Testing the textbook uncertainty estimate for a quartic-plus-sextic potential in two dimensions

(a) A particle in two dimensions has H = −∇² + V with V = r⁶/4 − r⁴/4 (ħ²/2m = 1). E₀ is its lowest energy with angular momentum ℓ = 2. The kinetic energy here is at least (25/4)⟨1/r⟩². Let C be the minimum over s > 0 of F = 25/(4s²) + V(s). Prove or refute the claim E₀ ≥ C.
(b) As in (a), with V = 9r⁶ − r⁴/4.

Bounds, including those on C, are rounded outwards (lower ones down, upper ones up). Gaps and percentages come from the rounded numbers as printed.

(a) Writing ψ = r²e^(2iθ)f(r) makes f a radial function in 6 dimensions, with ∇²f = f″ + 5f′/r and weight r⁵.

Jensen's inequality would settle it if V were convex in 1/r, but −r⁴/4 is concave in it. Here F = s⁶/4 − s⁴/4 + 25/(4s²), and
  s²(F − 41/10) = s⁸/4 − s⁶/4 − 41s²/10 + 25/4 = (1/4)(s⁴ − s²/2 − 13/5)² + (99/80)(s² − 190/99)² + 19/9900 ≥ 0
while F(4/3) = 1024/729 − 64/81 + 225/64 < 4.131. So C is at most that, and at least 41/10 = 4.1.

For real W(r), integrating ‖f′ + Wf‖² by parts gives H = A†A + U, with A = d/dr + W and U = V + div W − W², where div W = W′ + 5W/r (it is enough to treat f that vanish near r = 0). As A†A ≥ 0, E₀ ≥ inf U, and a number lies under U if the difference can be written with no negative term. With W = ar, U = r⁶/4 − r⁴/4 − a²r² + 6a, and inf U is largest near a = 1.46. For W = 3r/2,
  div W = 9 and W² = 9r²/4
  U = r⁶/4 − r⁴/4 − 9r²/4 + 9
  U − 43/8 = r⁶/4 − r⁴/4 − 9r²/4 + 29/8 = (r² − 2)²(r²/4 + 5/8) + (1/8)(r² − 3)² ≥ 0
so E₀ ≥ 43/8 = 5.375. That exceeds C, so the claim is true here.

Upper bound. The mean energy of any trial state is at least E₀. The state f = e^(−ar²/2) has ⟨rⁿ⁺²⟩/⟨rⁿ⟩ = (n + 6)/(2a), and kinetic energy 3a. So ⟨H⟩ = 3a + 15/a³ − 3/a², which has a minimum near a = 1.83, and a = 2 gives E₀ ≤ 6 + 15/8 − 3/4 = 57/8 = 7.125.

A more flexible state does better. Take f = (1 + 3r²/2)φ with φ = e^(−5r²/4), so that f′/φ = r/2 − 15r³/4. Averaging over the normalized φ², ⟨rⁿ⁺²⟩/⟨rⁿ⟩ = (n + 6)/5, so ⟨r²⟩ = 6/5, ⟨r⁴⟩ = 48/25, ⟨r⁶⟩ = 96/25, ⟨r⁸⟩ = 1152/125 and ⟨r¹⁰⟩ = 16128/625. Then
  norm = ⟨9r⁴/4 + 3r² + 1⟩ = 108/25 + 18/5 + 1 = 223/25
  kinetic = ⟨225r⁶/16 − 15r⁴/4 + r²/4⟩ = 54 − 36/5 + 3/10 = 471/10
  potential = ⟨9r¹⁰/16 + 3r⁸/16 − r⁶/2 − r⁴/4⟩ = 9072/625 + 216/125 − 48/25 − 12/25 = 8652/625
and E₀ ≤ (471/10 + 8652/625)/(223/25) = 76179/11150 < 6.833.

So 5.375 ≤ E₀ ≤ 6.833, a gap of 21% of the height above the bottom of the well (6.82). Numerically (uncertified) E₀ ≈ 6.7789. On the same scale the lower bound misses it by 21%, and the upper bounds 7.125 and 6.833 by 5.1% and 0.79%. C ≈ 4.1016 lies below the numerical E₀ by 39% of that scale.

(b) Jensen's inequality would settle it if V were convex in 1/r, but −r⁴/4 is concave in it. Here F = 9s⁶ − s⁴/4 + 25/(4s²), and
  s²(F − 71/6) = 9s⁸ − s⁶/4 − 71s²/6 + 25/4 = (s² − 2/3)²(9s⁴ + 47s²/4 + 251/84) + (243/28)(s² − 61/81)² ≥ 0
while F(4/5) = 36864/15625 − 64/625 + 625/64 < 12.03. So C is at most that, and at least 71/6 > 11.83.

With W = ar, U = 9r⁶ − r⁴/4 − a²r² + 6a, and inf U is largest near a = 3.93. For W = 4r,
  div W = 24 and W² = 16r²
  U = 9r⁶ − r⁴/4 − 16r² + 24
  U − 125/8 = 9r⁶ − r⁴/4 − 16r² + 67/8 = (r² − 3/4)²(9r² + 63/32) + (361/32)(r² − 61/76)² ≥ 0
so E₀ ≥ 125/8 > 15.62. That exceeds C, so the claim is true here.

Upper bound. The state f = e^(−ar²/2) has ⟨rⁿ⁺²⟩/⟨rⁿ⟩ = (n + 6)/(2a), and kinetic energy 3a. So ⟨H⟩ = 3a + 540/a³ − 3/a², which has a minimum near a = 4.80, and a = 5 gives E₀ ≤ 15 + 108/25 − 3/25 = 96/5 = 19.2.

A more flexible state does better. Take f = (1 + 10r²/3)φ with φ = e^(−10r²/3), so that f′/φ = −200r³/9. Averaging over the normalized φ², ⟨rⁿ⁺²⟩/⟨rⁿ⟩ = 3(n + 6)/40, so ⟨r²⟩ = 9/20, ⟨r⁴⟩ = 27/100, ⟨r⁶⟩ = 81/400, ⟨r⁸⟩ = 729/4000 and ⟨r¹⁰⟩ = 15309/80000. Then
  norm = ⟨100r⁴/9 + 20r²/3 + 1⟩ = 3 + 3 + 1 = 7
  kinetic = ⟨40000r⁶/81⟩ = 100
  potential = ⟨100r¹⁰ + 515r⁸/9 + 22r⁶/3 − r⁴/4⟩ = 15309/800 + 8343/800 + 297/200 − 27/400 = 12393/400
and E₀ ≤ (100 + 12393/400)/7 = 52393/2800 < 18.72.

So 15.62 ≤ E₀ ≤ 18.72, a gap of 17% of the height above the bottom of the well (18.6). Numerically (uncertified) E₀ ≈ 18.609. On the same scale the lower bound misses it by 16%, and the upper bounds 19.20 and 18.72 by 3.2% and 0.60%. C ≈ 11.893 lies below the numerical E₀ by 36% of that scale.